Rabi model: lowest level of a sector

A doublet (σz = ±1, σ₊ = σ₋† = |↑⟩⟨↓|) couples to an untruncated oscillator a. In units of a's quantum,
H = a†a + 2.5σz + 0.2(a + a†)(σ₊ + σ₋).
Enclose the lowest energy E among the states that H connects to |0,↓⟩ (no quanta).

Bounds are rounded outwards (lower ones down, upper ones up). Gaps, misses and percentage errors come from the printed numbers.

aσ₊ annihilates |0,↓⟩, and a†σ₊ and a†σ₋ alternately generate |0,↓⟩, |1,↑⟩, |2,↓⟩, |3,↑⟩, |4,↓⟩, …. In this chain d(n) = ⟨n|H|n⟩ and β(n) = ⟨n−1|H|n⟩², counting sites from 0.
|2j,↓⟩: d(2j) = 2j − 2.5, β(2j) = 0.04(2j).
|2j+1,↑⟩: d(2j+1) = (2j+1) + 2.5 = 2j + 3.5, β(2j+1) = 0.04(2j+1).
Thus d = −2.5, 3.5, −0.5, 5.5, 1.5, 7.5, 3.5, 9.5, … and β = 0, 0.04, 0.08, 0.12, 0.16, 0.2, 0.24, 0.28, ….

For any weight q > 0, a link can lower the energy by at most qψ(n)² + (β/q)ψ(n−1)², by a completed square. So H ≥ diag R, with R(n) = d(n) − q(n) − β(n+1)/q(n+1) and q(0) = 0. The weights q(2j) = 2j and q(2j+1) = 2j+1 give
R(2j) = 2j − 2.5 − 2j − 0.04 = −2.54,
R(2j+1) = 2j + 3.5 − (2j+1) − 0.04 = 2.46.
So R = −2.54, 2.46, −2.54, 2.46, −2.54, … and E ≥ R(0) = −2.54.

Now keep sites 0 to 3 exact. For the tail, q(2j) = 0.8(2j) and q(2j+1) = 0.8(2j+1) give
R(2j) = 2j − 2.5 − 0.8(2j) − 0.05 = 0.4j − 2.55,
R(2j+1) = 2j + 3.5 − 0.8(2j+1) − 0.05 = 0.4j + 2.65.
Beyond site 3, R(n) ≥ R(4) = −1.75 ≥ x = −2.5069, so there the pivots of H − x, eliminated inwards by p(n) = d(n) − x − β(n+1)/p(n+1), are at least q(n). From q(4) = 3.2, rounding down:
p(3): 8.0069 − 0.16/3.2 → 7.9569
p(2): 2.0069 − 0.12/7.9569 → 1.9918
p(1): 6.0069 − 0.08/1.9918 → 5.9667
p(0): 0.0069 − 0.04/5.9667 → 0.0001
All are positive, so E ≥ −2.5069. The state ψ = (200, −7, 1) has Σψ² = 40050 and Σdψ² = −100000 + 171.5 − 0.5 = −99829, and the links subtract 2(1400√0.04 + 7√0.08) ≥ 563.9, so ⟨H⟩ ≤ (−99829 − 563.9)/40050 ≤ −2.5066.

The coupling lowers the level by S = d(0) − E ≈ 0.00670. Each row is a separate certificate, whose pivots keep more digits than the worked ones.
last site kept | lower (pivots) | upper (chain cut there) | gap/S | time
1 | −2.506716 | −2.506659 | 0.0085 | 2 ms
2 | −2.5067049 | −2.5067037 | 1.8e-4 | 3 ms
3 | −2.5067040577 | −2.5067040555 | 3.3e-7 | 4 ms

The bound −2.54 misses by 497% of S, of which 17% is ⟨R⟩ − R(0) and 83% the dropped squares. Uncertified, ⟨a†a⟩ ≈ 0.00117 and ⟨σz⟩ ≈ −0.998.

Second-order perturbation theory about site 0 gives −2.5 − 0.04/6 ≈ −2.5066667, which is too high by 0.56% of S. Fourth order adds (0.04/6²)(0.04/6 − 0.08/2) ≈ −0.0000370, and the sum, −2.5067037, is too high by 0.0053% of S. Without the odd links (rotating-wave approximation) the lowest level is the unpaired |0,↓⟩, at −2.5, which is too high by 100% of S.

With the couplings scaled by λ, new round weights, and the miss and S taken from each row's upper bound:
λ | bound from the least R | E | its miss/S
0.25 | −2.502500 | [−2.500417, −2.500416] | 501%
0.5 | −2.51000 | [−2.50167, −2.50166] | 502%
1.5 | −2.5900 | [−2.5152, −2.5151] | 496%
2 | −2.6600 | [−2.5273, −2.5272] | 488%
3 | −2.8600 | [−2.5633, −2.5632] | 470%